The best shape of cluster for the spinless t–V model on the square lattice with diagonal bonds at n = 1/2

Spinless fermions move on an infinite two-dimensional lattice. The bond vectors, in the lattice basis, are of two types:
  α (sides): (1,0), (0,1), with t = 1, V = 0.5
  β (diagonals): (1,1), (1,−1), with t = −0.3, V = 0.15
Each site has eight bonds.

  H = Σ_bonds [−t T_ij + V q_i q_j],

with T_ij = c†_i c_j + h.c. and q_i = n_i − ½. There are n = 1/2 fermions per site, and e is the ground-state energy per site.

Which of these clusters of six sites gives the highest lower bound on e? Sites are named by position, so 10 is the site at (1,0).
  (a) 00 02 04 11 13 21
  (b) 00 01 03 12 20 21
  (c) 00 01 02 11 20 22
  (d) 00 01 02 04 12 13
  (e) 00 01 03 11 12 21
  (f) 01 02 03 11 12 20
  (g) 00 01 02 10 11 20
  (h) 01 02 10 11 12 21
  (i) 00 01 02 10 11 12

Bounds are rounded outwards (lower ones down, upper ones up). Gaps come from the printed numbers.

Averaging a ground state over the lattice's symmetries keeps its energy and gives equivalent terms equal means. So if a cluster operator h has the same total coefficient, for each type of term, as one cell of H − μ Σ q_i, then e = ⟨h⟩, which is at least the lowest level λ of h over all sectors of particle number. Each bound has its own best μ, and a cluster's means refer to a mixture of the lowest states of h with the right density. A cell has two α bonds and two β bonds, so with the sites numbered as listed, equal weights are:
cluster | bonds | shape | weight of a bond (α, β) | of a site
(a) | α 46, β 14 24 25 35 | tree | 2, 1/2 | 1/6
(b) | α 12 56, β 24 34 46 | tree | 1, 2/3 | 1/6
(c) | α 12 23 24, β 14 34 45 46 | two triangles, two dangling sites | 2/3, 1/2 | 1/6
(d) | α 12 23 35 56, β 25 36 46 | two triangles, two dangling sites | 1/2, 2/3 | 1/6
(e) | α 12 24 45 46, β 14 25 35 56 | three triangles, one dangling site | 1/2, 1/2 | 1/6
(f) | α 12 14 23 25 45, β 15 24 35 46 | five triangles, one dangling site | 2/5, 1/2 | 1/6
(g) | α 12 14 23 25 45 46, β 15 24 35 56 | six triangles | 1/3, 1/2 | 1/6
(h) | α 12 14 25 34 45 46, β 13 15 24 36 56 | seven triangles | 1/3, 2/5 | 1/6
(i) | α 12 14 23 25 36 45 56, β 15 24 26 35 | eight triangles | 2/7, 1/2 | 1/6

Upper bounds come from trial states. Uncorrelated sites, filled at random, have energy 0. A Hartree–Fock state with about equal densities on all sites gives e ≤ −0.8709. Separate strips holding 17/20 of the bonds, in matrix-product states of bond dimension 50, give e ≤ −0.8168. A gap is the distance from a lower bound to −0.8709, relative to the energy 0.8709 gained over the uncorrelated sites.

Each bound is at its best μ. N lists the particle numbers in one optimal mixture, with uncertified probabilities.
cluster | equal weights | optimized weights | gap | N | seconds
(a) | −2.4910 | −2.2885 | 163% | 1 (0.22), 2 (0.27), 3 (0.02), 4 (0.27), 5 (0.22) | 0.1
(b) | −2.5030 | −2.3261 | 167% | 2 (0.223), 3 (0.554), 4 (0.223) | <0.1
(c) | −1.4691 | −1.3344 | 53% | 2 (0.215), 3 (0.570), 4 (0.215) | 0.1
(d) | −1.6734 | −1.4471 | 66% | 2 (0.266), 3 (0.467), 4 (0.267) | 0.1
(e) | −1.5922 | −1.3127 | 51% | 2 (0.17), 3 (0.66), 4 (0.17) | 0.2
(f) | −1.3330 | −1.0907 | 25% | 2 (0.224), 3 (0.552), 4 (0.224) | 0.2
(g) | −1.3189 | −1.0824 | 24% | 2 (0.176), 3 (0.648), 4 (0.176) | 0.1
(h) | −1.2727 | −1.0680 | 23% | 2 (0.25), 3 (0.50), 4 (0.25) | 0.1
(i) | −1.1877 | −1.0860 | 25% | 3 | <0.1

Cluster (h) is best after optimization, while with equal weights (i) is best. Reweighting helps (e) most, by 0.2795.

The weights of (b), at μ = 0, round to
  h = −2(T_12 + T_56)/2 + 0.6(T_24 + T_46)/2 + (q_1 q_2 + q_5 q_6)/2 + 0.3(q_2 q_4 + q_4 q_6)/2.
With 0, 1, 2, … fermions the lowest levels are about 0.32, −1.04, −2.326, −2.326, −2.326, −1.04, 0.32. The proved minimum gives e ≥ −2.3261.

The weights of (g), at μ = −1.16, round to
  h = −0.97(T_12 + T_14)/2 − 0.09(T_23 + T_46)/2 − 0.94(T_25 + T_45)/2 + 0.29 T_15 + 0.3 T_24 + 0.01(T_35 + T_56)/2 + 0.21(q_1 q_2 + q_1 q_4)/2 + 0.35(q_2 q_3 + q_4 q_6)/2 + 0.44(q_2 q_5 + q_4 q_5)/2 + 0.03 q_1 q_5 + 0.1 q_2 q_4 + 0.17(q_3 q_5 + q_5 q_6)/2 + 0.29 q_1 + 0.58(q_2 + q_4)/2 − 0.01(q_3 + q_6)/2 + 0.3 q_5.
The levels are about −0.26, −0.89, −1.086, −1.086, −1.079, −0.90, 0.90. The proved minimum gives e ≥ −1.0859. A separate certificate, not shown, has less rounded coefficients, and its own minimum over all particle numbers gives −1.0824.

For (h), at μ = −1.02, h is the sum over rows of the coefficient times the average of the operators.
operators | equal share | mean at equal shares (uncertified) | optimized coefficient, rounded
T_ij on α bonds, total −2:
  T_12, T_25 | 1/3 | 0.63 | −0.55
  T_14, T_45 | 1/3 | 0.31 | −1
  T_34, T_46 | 1/3 | 0.61 | −0.45
T_ij on β bonds, total 0.6:
  T_13, T_56 | 2/5 | −0.50 | 0
  T_15 | 1/5 | 0.01 | 0.3
  T_24 | 1/5 | −0.08 | 0.34
  T_36 | 1/5 | −0.14 | −0.04
q_i q_j on α bonds, total 1:
  q_1 q_2, q_2 q_5 | 1/3 | −0.11 | 0.13
  q_1 q_4, q_4 q_5 | 1/3 | −0.03 | 0.5
  q_3 q_4, q_4 q_6 | 1/3 | −0.10 | 0.37
q_i q_j on β bonds, total 0.3:
  q_1 q_3, q_5 q_6 | 2/5 | −0.06 | 0.06
  q_1 q_5 | 1/5 | 0.01 | 0.08
  q_2 q_4 | 1/5 | 0.01 | 0.15
  q_3 q_6 | 1/5 | −0.01 | 0.01
q_i, total 1.02:
  q_1, q_5 | 1/3 | −0.02 | 0.6
  q_2 | 1/6 | 0.03 | 0.26
  q_3, q_6 | 1/3 | −0.05 | −0.09
  q_4 | 1/6 | 0.10 | 0.25
The levels are about −0.19, −1.026, −1.068, −1.070, −1.071, −0.89, 0.83. The proved minimum gives e ≥ −1.0706. A separate certificate with less rounded coefficients gives −1.0680. Equal weights let ⟨T_15⟩ exceed ⟨T_13⟩ by 0.51, and the optimum brings both to about −0.01.

The gap 0.1971 of (h) splits among the terms of H by the difference of their uncertified means:
term | coefficient per site | mean in the bound | in the best trial state | part of the gap
T_ij on α bonds | −2 | 0.494 | 0.398 | 0.192
T_ij on β bonds | 0.6 | −0.011 | −0.057 | −0.028
q_i q_j on α bonds | 1 | −0.075 | −0.040 | 0.035
q_i q_j on β bonds | 0.3 | 0.004 | −0.001 | −0.002

Two shapes can share H, each adding its own λ. Pairing (h) with (a), (b), (c), (d), (e), (f), (g) or (i) gains nothing at this precision.

Result: −1.0680 ≤ e ≤ −0.8709, a gap of 23%. The lower bound comes from the separate certificate for cluster (h).

With V tripled, the optimized bounds become (a) −2.7910, (b) −2.8220, (c) −1.5481, (d) −1.6866, (e) −1.4950, (f) −1.3025, (g) −1.2774, (h) −1.2350 and (i) −1.2749, so the lead is unchanged.